Density-matrix bounds for HBS⁺ as the B–H bond stretches, (7e, 7o)

The model geometry is linear, with these bond lengths in Å: B–S 1.70; B–H 1.19. From there B–H is set to r = 1.19, 1.4, 1.7, 2, 2.4 and 3 Å, the pieces moving rigidly. At each point H is the Coulomb Hamiltonian of 7 electrons in the 7 natural orbitals of a ²B₁ CASSCF/def2-SVP solution, with 7 inner orbitals (5 a₁, 1 b₁, 1 b₂) kept full. This finite model is defined by its integrals in double precision, and its lower bounds say nothing about the continuum.

Orbitals at 1.19 Å (C2v labels; main atomic weights):
1 (a₁): σ(B–H); H 1s 40%, B 2p 29%, B 2s 21%
2 (a₁): σ on S; S 3p 44%, S 3s 41%
3 (b₂): π(B–S); S 3p 78%, B 2p 21%
4 (b₁): π(B–S); S 3p 84%, B 2p 15%
5 (b₂): π*(B–S); B 2p 65%, S 3p 20%, non-valence 15%
6 (b₁): π*(B–S); B 2p 56%, S 3p 12%, non-valence 32%
7 (a₁): σ*(B–H); H 1s 50%, B 2s 37%

E(r) is H's lowest doublet eigenvalue, in millihartree (mEh) from −422.305 hartree. The correlation energy will mean its depth below Φ, the high-spin determinant of these orbitals with most weight in that state. How do the lower bounds hold up along this path, and what do they prove about its shape?

Energy bounds are rounded outwards (lower ones down, upper ones up). The gaps and percentages that follow come from the printed numbers.

⟨H⟩ is linear in the one- and two-electron density matrices (the moments), so its minimum under conditions that every state obeys is a lower bound, here certified in interval arithmetic. The minimizing moments are called the optimum. With annihilators a, occupations n = a†a and their total N, ⟨B†B⟩ ≥ 0 for any linear combination B of monomials aa (D), a†a† (Q) or a†a (G). For aaa (T1) or a†aa (T2), the three-electron terms cancel in ⟨B†B + BB†⟩ ≥ 0. With S_z = S = 1/2, the sum rules are ⟨X(N↑ − 4)⟩ = ⟨X(N↓ − 3)⟩ = ⟨XS₊⟩ = 0 for X = 1 or a†a.

Full CI gives the trial state Ψ (²B₁), which is numerically exact, so the gaps below are the lower bounds' own slack.
r | natural occupations | weight of Φ | correlation energy | E ≤
1.19 Å | 1.98 1.98 1.97 1.00 0.04 0.02 0.02 | 0.96 | 44.5 | −44.975
1.4 Å | 1.98 1.97 1.97 1.00 0.04 0.03 0.02 | 0.95 | 50.1 | −31.249
1.7 Å | 1.98 1.97 1.93 1.00 0.07 0.04 0.02 | 0.93 | 61.1 | 11.042
2 Å | 1.98 1.96 1.86 1.00 0.15 0.04 0.02 | 0.90 | 76.1 | 52.148
2.4 Å | 1.98 1.96 1.69 0.99 0.31 0.04 0.02 | 0.81 | 105 | 90.416
3 Å | 1.98 1.96 1.35 0.99 0.65 0.05 0.02 | 0.61 | 163 | 114.411

Lower bounds, with each gap as a share of the correlation energy:
r | DQ | DQG | DQG+T1 | DQG+T1+T2
1.19 Å | −237.8 (433%) | −54.70 (22%) | −47.61 (5.9%) | −45.077 (0.23%)
1.4 Å | −262 (461%) | −40.72 (19%) | −33.89 (5.3%) | −31.362 (0.23%)
1.7 Å | −284 (483%) | 0.47 (17%) | 7.46 (5.9%) | 10.877 (0.27%)
2 Å | −302 (465%) | 39.80 (16%) | 47.13 (6.6%) | 51.886 (0.34%)
2.4 Å | −314 (385%) | 75.17 (15%) | 83.24 (6.8%) | 89.954 (0.44%)
3 Å | −313 (262%) | 94.85 (12%) | 104.31 (6.2%) | 113.611 (0.49%)
mean seconds | 0.2 | 0.3 | 0.6 | 3.7

Next is the DQG optimum, uncertified. An eigenvalue is the least value of a condition's mean square over B with coefficients of norm 1 (– if above −10⁻⁵). At every point another doublet is so close that the optimum may resemble a mixture of states.
r | DQG gap | largest difference from Ψ's occupations | T1 eigenvalue | T2 eigenvalue | gap closed by T1
1.19 Å | 9.725 | 0.26 | −0.011 | −0.016 | 73%
1.4 Å | 9.471 | 0.25 | −0.011 | −0.018 | 72%
1.7 Å | 10.572 | 0.26 | −0.013 | −0.022 | 66%
2 Å | 12.348 | 0.26 | −0.015 | −0.025 | 59%
2.4 Å | 15.246 | 0.31 | −0.016 | −0.024 | 53%
3 Å | 19.561 | 0.38 | −0.022 | −0.025 | 48%

At 1.19 Å, Ψ has the leading weights |2221000⟩ 0.960, |2201200⟩ 0.011, |2210110⟩ 0.0075 (digits are occupations of that point's natural orbitals, in order). The DQG optimum violates T1, for example on orbitals 1 [σ(B–H)], 5 [π*(B–S)] and 7 [σ*(B–H)]. For B = a₇↑a₅↑a₁↓ (braces are anticommutators), {B†, B} = n₁↓n₅↑n₇↑ + (1−n₁↓)(1−n₅↑)(1−n₇↑) = 1 − n₁↓ − n₅↑ − n₇↑ + n₁↓n₅↑ + n₁↓n₇↑ + n₅↑n₇↑ has the mean 0.001 in Ψ, but −0.004 in that optimum. Alone, this inequality gives E ≥ −54.62, closing 0.8% of the gap.

That optimum also violates T2, for example on orbitals 3, 4 [π(B–S)] and 5 [π*(B–S)]. For B = a†₄↓a₅↑a₃↑, {B†, B} = n₃↑(1−n₄↓)n₅↑ + (1−n₃↑)n₄↓(1−n₅↑) = n₄↓ − n₃↑n₄↓ + n₃↑n₅↑ − n₄↓n₅↑ has the mean 0.003 in Ψ, but −0.007 in that optimum. Alone, this inequality gives E ≥ −54.63, closing 0.7% of the gap.

At 3 Å, where the DQG gap is largest in mEh, Ψ has the leading weights |2221000⟩ 0.611, |2201200⟩ 0.272, |2211100⟩ 0.077. The DQG optimum violates T1, for example on orbitals 1 [σ on S], 4 [π(B–S)] and 7 [π*(B–S)]. For B = a₇↑a₄↑a₁↓, {B†, B} = n₁↓n₄↑n₇↑ + (1−n₁↓)(1−n₄↑)(1−n₇↑) = 1 − n₁↓ − n₄↑ − n₇↑ + n₁↓n₄↑ + n₁↓n₇↑ + n₄↑n₇↑ has the mean 0.001 in Ψ, but −0.013 in that optimum. Alone, this inequality gives E ≥ 95.26, closing 2.1% of the gap.

That optimum also violates T2, for example on orbitals 2 [π(B–S)] and 6, 7 [π*(B–S)]. For B = a†₇↑a₆↑a₂↑, {B†, B} = n₂↑n₆↑(1−n₇↑) + (1−n₂↑)(1−n₆↑)n₇↑ = n₇↑ + n₂↑n₆↑ − n₂↑n₇↑ − n₆↑n₇↑ has the mean 0.006 in Ψ, but −0.008 in that optimum. Alone, this inequality gives E ≥ 95.10, closing 1.3% of the gap.

One point's lower bound and another's upper bound enclose E(3 Å) − E(1.19 Å), which the trial energies put at 159.386.
conditions | at least | at most | width over that
DQG | 94.85 − (−44.975) = 139.825 | 114.411 − (−54.70) = 169.111 | 18%
DQG+T1 | 104.31 − (−44.975) = 149.285 | 114.411 − (−47.61) = 162.021 | 8.0%
DQG+T1+T2 | 113.611 − (−44.975) = 158.586 | 114.411 − (−45.077) = 159.488 | 0.57%
DQG proves that 1.19 Å is the lowest of these points in this orbital space, whereas DQ cannot rule out 1.4 Å, 1.7 Å, 2 Å, 2.4 Å or 3 Å.